Ranking 4 shapes of H₆⁵⁺

Shape I: Sites 1–6 are fixed at (0,1,1), (0,2,0), (1,0,1), (1,1,2), (2,0,0) and (2,2,2), in units of 1.8/√2.
Shape II: Sites 1–6 are fixed at (0,1,1), (1,1,0), (1,1,2), (2,1,1), (3,0,1) and (3,2,1), in units of 1.8/√2.
Shape III: Sites 1–6 are fixed at (0,0,0), (0,1,1), (0,2,0), (1,1,2), (2,0,2) and (2,2,2), in units of 1.8/√2.
Shape IV: Sites 1–6 are fixed at (0,1,1), (1,0,1), (1,1,0), (1,2,1), (2,1,1) and (3,2,1), in units of 1.8/√2.
Each site holds a proton. An electron in ℝ³ has H = −½Δ − Σ Zᵢ/rᵢ in atomic units, Zᵢ being the 6 charges and rᵢ its distances to them. How do I, II, III and IV rank by the ground energy E, and by E + U with the nuclear repulsion U?

Bounds are rounded outwards (lower ones down, upper ones up). Differences and the percentage come from the printed bounds.

First, each one's point group, its repulsion, and the upper bound from an atomic orbital exp(−Zᵢrᵢ) on the best site:
I (C₃v): U = 6/1.8 + 6/√9.72 + 3/3.6 is in [6.0911, 6.0912]. Site 1 feels the potential 3/1.8 + 2/3.12 ≈ 2.31, and gives E ≤ −2.67.
II (C₂v): U = 6/1.8 + 3/√6.48 + 4/√9.72 + 2/√16.2 is in [6.2917, 6.2918]. Site 4 feels the potential 4/1.8 + 1/2.55 ≈ 2.61, and gives E ≤ −2.93.
III (C₂v): U = 5/1.8 + 2/√6.48 + 4/√9.72 + 2/3.6 + 2/√19.44 is in [5.8556, 5.8557]. Site 2 feels the potential 3/1.8 + 2/3.12 ≈ 2.31, and gives E ≤ −2.67.
IV (C₁): U = 9/1.8 + 3/√6.48 + 1/√9.72 + 1/3.6 + 1/√16.2 is in [7.0254, 7.0255]. Site 5 feels the potential 4/1.8 + 1/2.55 ≈ 2.61, and gives E ≤ −2.93.

By Lieb's monotonicity theorem, E can't fall if none of the 15 distances shrinks.
E(IV) ≤ E(III): sending IV's sites 1–6 to III's 1, 3, 2, 5, 4, 6 stretches R₁₂ from 1.8 to 2.55, R₁₄ from 1.8 to 3.6, R₁₅ from 2.55 to 3.12, R₁₆ from 4.02 to 4.41, R₂₄ from 2.55 to 4.41, R₂₅ from 1.8 to 3.12 and 1 more.

Write E = −k²/2. Relative to −½Δ + k²/2, each k/rᵢ has the eigenvalue 1/n on the nth shell of Sturmians (hydrogen orbitals with exponent k) about its site. Raising these to 1/(N+1) past shell N can only strengthen the attraction, and dropping them only weaken it, so finite matrices enclose E (Birman–Schwinger). The table has these enclosures, and how many of the 6 pairs they order.
N | I | II | III | IV | by E | by E+U | time
2 | [−3.84, −1.92] | [−3.84, −1.97] | [−3.79, −1.80] | [−3.97, −2.29] | 0 | 0 | 80 ms
4 | [−3.12, −2.82] | [−3.17, −2.93] | [−3.00, −2.68] | [−3.46, −3.24] | 3 | 3 | 90 ms
6 | [−3.072, −3.029] | [−3.134, −3.096] | [−2.942, −2.888] | [−3.424, −3.389] | 6 | 6 | 0.3 s
8 | [−3.063, −3.045] | [−3.126, −3.110] | [−2.932, −2.912] | [−3.418, −3.403] | 6 | 6 | 1.2 s

With the best bounds above, the differences in E are II − IV in [0.277, 0.308], I − II in [0.047, 0.081] and III − I in [0.113, 0.151]. So IV < II < I < III. The widest enclosure is 4.2% of the least difference between IV and III, 0.471. The differences in E + U are I − III in [0.084, 0.123], II − I in [0.119, 0.154] and IV − II in [0.425, 0.457]. So III < I < II < IV.